Casimir bounds for Fe₆Mn₅ as an 11-site fragment of the body-centred cubic lattice

Sites 1, 6, 7, 8, 9 are Mn³⁺ (s = 2); sites 2, 3, 4, 5, 10, 11 are Fe³⁺ (s = 5/2). H = Σ J Sᵢ·Sⱼ over 20 bonds (model values, cm⁻¹):
J = 10 on 1–2, 1–3, 1–4, 1–5, 2–6, 2–7, 2–8, 3–6, 3–8, 3–9, 4–7, 4–8, 5–8, 5–9, 6–10, 6–11, 7–10, 8–10, 8–11, 9–11
Bound E₀, the lowest of its 1.5×10⁸ energies, by splitting H into solvable pieces.

Bounds are rounded outwards (lower ones down, upper ones up). Gaps, the slack and its shares come from the printed numbers.

If H is a sum of pieces, E₀ is at least the sum of their lowest eigenvalues. S(A) sums the spins on the sites A, so S(A)² = Σ s(s+1) + 2Σ Sᵢ·Sⱼ. Two such spins of sizes a and b, coupled to c (written a ⊗ b → c), have S(A)·S(B) = [c(c+1) − a(a+1) − b(b+1)]/2. Images are under the 4 symmetries generated by (2 3)(4 5)(7 9)(10 11) and (1 6)(4 10)(5 11).

Minimizing each bond, E₀ ≥ −20×10×2×(5/2 + 1) = −1400. That would need S₈·S(2,3,4,5,10,11) = −6×7 = −42, below its minimum −32.

A star is a site with some of its neighbours. A linear program shares the couplings among stars:
  10 S₈·S(2,3,4,5,10,11) ≥ −10×2×(15 + 1) = −320
  10 S₁·S(2,3,4,5) ≥ −10×2×(10 + 1) = −220; likewise S₆·S(2,3,10,11)
  10 S₇·S(2,4,10) ≥ −10×2×(15/2 + 1) = −170; likewise S₉·S(3,5,11)
So E₀ ≥ −320 − 2×220 − 2×170 = −1100. Bicliques such as S(1,8)·S(2,3,4,5) gain nothing.

Any state's mean energy bounds E₀ from above. A collinear state with 2, 3, 4, 5, 10, 11 down satisfies every bond and gives −20×50 = −1000. In a coupled state Sᵢ acts as gᵢS(A) (projection theorem), with g = 1 at first. Joining A to B adds the energy K times the product S(A)·S(B), where K = Σ J gᵢgⱼ over the bonds between them:
  Align S(1,6,8) to 6: g = 1/3.
  Align S(2,4,10) to 15/2: g = 1/3.
  Align S(3,5,11) to 15/2: g = 1/3.
  S(2,4,10) with S₇, 15/2 ⊗ 2 → 11/2: product (35.75 − 63.75 − 6)/2 = −17, K = 3×10×(1/3) = 10, energy −170; g scales by (63.75 − 17)/35.75 = 17/13 and −4/13.
  S(3,5,11) with S₉, 15/2 ⊗ 2 → 11/2: product (35.75 − 63.75 − 6)/2 = −17, K = 3×10×(1/3) = 10, energy −170; g scales by (63.75 − 17)/35.75 = 17/13 and −4/13.
  S(2,4,7,10) with S(3,5,9,11), 11/2 ⊗ 11/2 → 11: product (132 − 35.75 − 35.75)/2 = 30.25, K = 0, energy 0; g scales by 1/2 and 1/2.
  S(1,6,8) with S(2,3,4,5,7,9,10,11), 6 ⊗ 11 → 5: product (30 − 42 − 132)/2 = −72, K = 14×10×(17/78)×(1/3) = 1190/117, energy −9520/13.
So E₀ ≤ −2×170 − 9520/13 = −13940/13, with S = 5.

method | certified E₀ | relative gap to −1087.14
20 bonds | ≥ −1400.0 | 29%
+ 125 stars | ≥ −1100.0 | 1.2%
+ 40 bicliques | ≥ −1100.0 | 1.2%
+ mixtures of S(A)², S(B)², S(A)·S(B) on pairs, ≤ 6 connected sites, stars or bicliques (0.2 s) | ≥ −1100.0 | 1.2%
SDP, ⟨O†O⟩ ≥ 0 for O linear in the spins (20 moments, <0.1 s) | ≥ −1449.2 | 33%
SDP, O quadratic (456 moments, 0.3 s) | ≥ −1087.68 | 0.050%
collinear | ≤ −1000.0 | 8.0%
coupled | ≤ −1072.3 | 1.4%
matrix-product state (80 multiplets kept, S = 5, 2 s) | ≤ −1087.14 | 0

Uncertified ⟨Sᵢ·Sⱼ⟩, averaged over images, in the matrix-product state (coupled state in brackets): −5.40 (−5.23) on 1–2, −5.47 (−5.23) on 1–4, −5.52 (−5.67) on 2–7, −5.27 (−5.23) on 2–8, −5.63 (−5.67) on 4–7, −5.29 (−5.23) on 4–8. The last split's slack, −1087.14 + 1100 = 12.86, divides among its pieces by how far their means in that state (from unrounded correlations) exceed their minima:
piece | mean | minimum | share with images
10 S₁·S(2,3,4,5) | −217.38 | −220 | 41%
10 S₇·S(2,4,10) | −167.73 | −170 | 35%
10 S₈·S(2,3,4,5,10,11) | −316.9 | −320 | 24%